Rydberg blockade on a 20-site patch of the square lattice, at detuning Δ = 3

20 atoms sit on a square grid of spacing 1 (dots are empty):
  .  1  2  .  .  .  3  4  .
  .  .  5  .  .  .  6  .  .
  7  8  9 10 11 12 13 14 15
  .  . 16 17 18 19 20  .  .
A radius of 1.6 blockades 39 pairs. No such pair may be doubly excited. In units of half the Rabi frequency, H = −Σ σˣᵢ − Δk on the allowed configurations, where k counts excited atoms and Δ = 3. Bound the lowest energy E₀.

Bounds, including those on Hψ/ψ, ⟨k⟩ and the cliques' levels, are rounded outwards (lower ones down, upper ones up). Widths come from the printed bounds.

Keeping the blockade only inside the cliques {1,2,5}, {3,4,6}, {7}, {8,9,16}, {10,11,17,18}, {12,13,19,20}, {14,15} enlarges the space, which can only lower the energy. Each clique is then a superatom whose drive grows as √size, with lowest level −(3 + √(9 + 4×4))/2 = −4, −(3 + √(9 + 4×3))/2 > −3.792, −(3 + √(9 + 4×2))/2 > −3.562 and −(3 + √(9 + 4×1))/2 > −3.303, so E₀ ≥ −2×4 − 3×3.792 − 3.562 − 3.303 = −26.241.

Off-diagonal elements are ≤ 0, so E₀ ≥ min Hψ/ψ for any ψ > 0 (Barta). The N(k) configurations with k excitations leave at most F(k) atoms free to be excited. Take ψ = 1.16ᵏ. Then Hψ/ψ (last column) is lowest for an excited set that leaves the most free:
k | N | such a set | its free atoms | F | −k/1.16 − 3k − 1.16F ≥
0 | 1 | {} | {1…20} | 20 | −23.2
1 | 20 | {7} | {1…6,9…20} | 18 | −24.75
2 | 151 | {7,15} | {1…6,9…13,16…20} | 16 | −26.29
3 | 552 | {1,7,15} | {3,4,6,9…13,16…20} | 13 | −26.67
4 | 1049 | {1,3,7,15} | {9…13,16…20} | 10 | −27.05
5 | 1016 | {1,3,7,9,15} | {11,12,13,18,19,20} | 6 | −26.28
6 | 436 | {1,7,9,11,15,20} | {3,4,6} | 3 | −26.66
7 | 50 | {1,3,7,9,11,13,15} | {} | 0 | −27.04
So this ψ gives E₀ ≥ −27.05. From above, ψ = 2.4ᵏ weights the rows by N×5.76ᵏ, mostly k = 4 (3.4%), k = 5 (18.9%), k = 6 (46.6%) and k = 7 (30.8%). The unrounded weights give ⟨k⟩ ≥ 6.0418, so E₀ ≤ −(3 + 2/2.4)⟨k⟩ ≤ −23.16.

Now let ψ be any function of k. Barta gives E₀ ≥ −26.68 if every ratio r(k) = ψ(k+1)/ψ(k) has F(k)r(k) ≤ 26.68 − 3k − k/r(k−1). Rounding each down:
  r(0) = 26.68/20 → 1.334
  r(1) = (26.68 − 3 − 1/1.334)/18 → 1.273
  r(2) = (26.68 − 6 − 2/1.273)/16 → 1.194
  r(3) = (26.68 − 9 − 3/1.194)/13 → 1.166
  r(4) = (26.68 − 12 − 4/1.166)/10 → 1.124
  r(5) = (26.68 − 15 − 5/1.124)/6 → 1.205
  r(6) = (26.68 − 18 − 6/1.205)/3 → 1.233
and finally 26.68 − 21 − 7/1.233 ≈ 0.0028 ≥ 0. This is a tridiagonal eigenproblem with squared off-diagonals (k+1)F(k) = 20, 36, 48, 52, 50, 36, 21. Rayleigh's upper bound replaces F(k) by its mean (k+1)N(k+1)/N(k), giving 20, 2²×151/20 ≈ 30.2, 3²×552/151 ≈ 32.9, 4²×1049/552 ≈ 30.4, 5²×1016/1049 ≈ 24.2, 6²×436/1016 ≈ 15.4, 7²×50/436 ≈ 5.62.

Or each excited atom brings its own factor:
atoms | neighbours | factor | true occupation ≈
7, 15 | 7: {8} | 2.49 | 0.91
1, 2, 3, 4 | 1: {2,5} | 1.26 | 0.35
8, 14 | 8: {5,7,9,16} | 0.91 | 0.001
16, 20 | 16: {8,9,10,17} | 1.47 | 0.61
5, 6 | 5: {1,2,8,9,10} | 1.26 | 0.14
9, 13 | 9: {5,8,10,16,17} | 1.47 | 0.25
11, 18 | 11: {10,12,17,18,19} | 1.47 | 0.43
17, 19 | 17: {9,10,11,16,18} | 0.55 | 0.002
10, 12 | 10: {5,9,11,16,17,18} | 0.55 | 0.001
Of the 3275 configurations, none is worse than the first of these three:
  {5,6,7,11,15,16,20} excited, none free: −21 − 2/1.26 − 2/2.49 − 3/1.47 ≥ −25.432
  {3,5,7,11,15,16,20} excited, none free: −21 − 2/1.26 − 2/2.49 − 3/1.47 ≥ −25.432
  {3,5,7,11,13,15,16} excited, none free: −21 − 2/1.26 − 2/2.49 − 3/1.47 ≥ −25.432
So E₀ ≥ −25.432, against −27.05 with one factor.

Barta's and Rayleigh's bounds, each optimized separately, with parameters counted after symmetry and widths relative to the 3.6652 that driving provably gains below −21:
  ψ(k), from the two tridiagonal eigenvalues (7 parameters): [−26.6771, −23.2733], 93%
  a factor per excited atom (9 parameters): [−25.4217, −24.6349], 21%
  × a function of k (15 parameters): [−25.2531, −24.6355], 17%
  × a factor per free atom (22 parameters, 0.4 s): [−24.7233, −24.6634], 1.6%
  × pair factors at distance 2 in the blockade graph (34 parameters, 0.5 s): [−24.7113, −24.6636], 1.3%
  eigenvector (all 3275 configurations): [−24.6653, −24.6652]

Eigenvectors also give E₀ ≥ −23.1584 at Δ = 2.75 and −26.1983 at 3.25. By concavity in Δ, the ground state's ⟨k⟩ lies between 4(24.6652 − 23.1584) = 6.0272 and 4(26.1983 − 24.6652) = 6.1324. So a measurement finds one of the 50 maximum independent sets with probability ≥ ⟨k⟩ − 6 ≥ 0.0272 (numerically 0.38).